Sum-rule bounds on the frontier π polarizability of 2-nitroaniline

2-Nitroaniline, C₆H₆N₂O₂, has the SMILES Nc1ccccc1[N+](=O)[O-], whose order numbers its heavy atoms. It is held planar, with these (y, z) in Å: N1 (2.11, −0.62), C2 (0.89, −0.03), C3 (0.80, 1.39), C4 (−0.42, 2.03), C5 (−1.63, 1.31), C6 (−1.57, −0.07), C7 (−0.34, −0.75), N8 (−0.38, −2.20), O9 (−1.48, −2.76), O10 (0.69, −2.83), H on N1 (2.17, −1.63), H on N1 (2.95, −0.05). The other hydrogens lie on the outer bisectors, with C–H = 1.09 Å. Ĥ is the Coulomb Hamiltonian of 8 of its 12 valence π electrons (64 electrons in all are frozen) in 8 orbitals: π₃² π₄² π₅² π₆² of Hartree–Fock (RHF) in 6-31G, and the 4 virtual π combinations closest to the STO-3G space. Its rounded integrals define a finite-basis problem, not the continuum one. Energies are in Eh, with totals counted from E(RHF) = −488.988 Eh. The Fock levels are π₃ −0.474 (36% on N1), π₄ −0.441 (48% on O10), π₅ −0.380 (30% on C7), π₆ −0.316 (27% on C5), π₇ 0.091 (32% on N8), π₈ 0.217 (30% on C6), π₉ 0.227 (27% on C4) and π₁₀ 0.428. Percentages are uncertified weights of orbitals on atoms and, below, of vectors in excitations i → a of the RHF determinant (only the largest are listed).

ψ is the lowest of 1764 ¹A′ states (in Cs). An excited state n, at ω above it, has strength s = |⟨n|Y|ψ⟩|², where Y sums the electrons' coordinates. Bound α_yy = 2Σs/ω, and likewise α_zz, in atomic units, from the sums m_k = Σsωᵏ, which are expectation values in ψ, and a sharp floor under ω. Bounds are rounded outwards. Widths are taken from the printed bounds; other table entries, intermediate steps and diagnostics use unrounded values.

Y takes ψ into 1763 excited ¹A′ states, as 25% π₆ → π₉, 20% π₄ → π₇ and 20% π₅ → π₈. The lowest (68% π₆ → π₇) has ω ≥ Δ = 0.218. Both ψ and Δ come from an untimed diagonalization, and are then verified. The sums are m₀ = 8.17063, m₁ = 3.39468, m₂ = 1.50446 and m₃ = 0.733387. Putting every ω at Δ gives Unsöld's α_yy ≤ 2m₀/Δ = 16.341/0.218 ≈ 75.0. The mean is a₁ = m₁/m₀ = 0.41547, so by convexity α_yy ≥ 16.341/0.41547 ≈ 39.3. With the variance b₁² = m₂/m₀ − a₁² ≈ 0.01151, the worst case is a 2×2 matrix with elements a₁, b₁ and a* that has one level at Δ. That needs a* = 0.218 + 0.01151/(0.41547 − 0.218) ≈ 0.2763, so α_yy ≤ 16.341/(0.41547 − 0.01151/0.2763) ≈ 43.8. From m₃ the true element is a₂ ≈ 0.7361, and 16.341/(0.41547 − 0.01151/0.7361) ≈ 40.8 is a lower bound again. In general the sums through m_2k fix k Lanczos steps, and α_yy = 2m₀/(a₁ − b₁²/(a₂ − b₂²/…)). As the derivatives of 1/ω alternate in sign, this is too low when cut off after a_k (Gauss), and too high when closed by the a* that puts a pole at Δ (Radau):
k | a_k | b_k | a* | α_yy ≥ | ≤ | width/middle
1 | 0.4155 | 0.1073 | 0.2763 | 39.3 | 43.8 | 11%
2 | 0.7361 | 0.3945 | 0.5565 | 40.8 | 41.9 | 2.7%
3 | 0.8502 | 0.4447 | 0.8914 | 41.40 | 41.70 | 0.72%
4 | 1.357 | 0.5560 | 0.8822 | 41.567 | 41.649 | 0.20%
5 | 1.384 | 0.6252 | 0.9973 | 41.611 | 41.636 | 0.060%
6 | 1.536 | 0.6963 | 1.117 | 41.6246 | 41.6325 | 0.019%

The 6 steps take 20 ms. At k = 2, Gauss puts the rounded strengths 7.481 at 0.383 and 0.690 at 0.769, and Radau 0.909 at 0.218, 7.124 at 0.428 and 0.138 at 1.062. The uncertified spectrum's main lines are 0.568 at 0.218 (68% π₆ → π₇), 0.863 at 0.356 (26% π₆ → π₉) and 4.07 at 0.426 (23% π₄ → π₇). Radau's pole at Δ gives 20% of its bound, and the real level 13% of α_yy. The upper side has 24% of the unrounded slack. The oscillator strengths sum to 2m₁ = 6.79, against 8 active electrons.

Z takes ψ into 1763 excited ¹A′ states, as 30% π₅ → π₇, 25% π₆ → π₈ and 13% π₆ → π₇. The lowest (68% π₆ → π₇) has ω ≥ Δ = 0.218. Here m₀ = 6.588, so α_zz ≤ 13.18/0.218 ≈ 60.5, and then:
k | a_k | b_k | a* | α_zz ≥ | ≤ | width/middle
1 | 0.3625 | 0.1144 | 0.3086 | 36.3 | 41.2 | 13%
2 | 0.6472 | 0.3432 | 0.5660 | 38.5 | 39.7 | 3.1%
3 | 0.8459 | 0.3982 | 0.7845 | 39.13 | 39.43 | 0.76%
4 | 1.328 | 0.5395 | 0.7535 | 39.279 | 39.359 | 0.20%

By each table's last row, the difference α_yy − α_zz lies in [2.2656, 2.3535], and its sign is settled at k = 2. At a frequency ν < 0.218, 2/ω becomes 1/(ω − ν) + 1/(ω + ν). At k = 6, the ν² coefficient of α_yy lies in [329.9, 332.3], and α_yy(ν) in:
ν | k = 1 | k = 2 | k = 6
0.065 | [40.3, 45.9] | [42.0, 43.5] | [43.087, 43.109]
0.13 | [43.6, 55.4] | [46.0, 49.9] | [48.58, 48.76]
0.2 | [51.1, 140.4] | [55.6, 95.5] | [71.9, 82.2]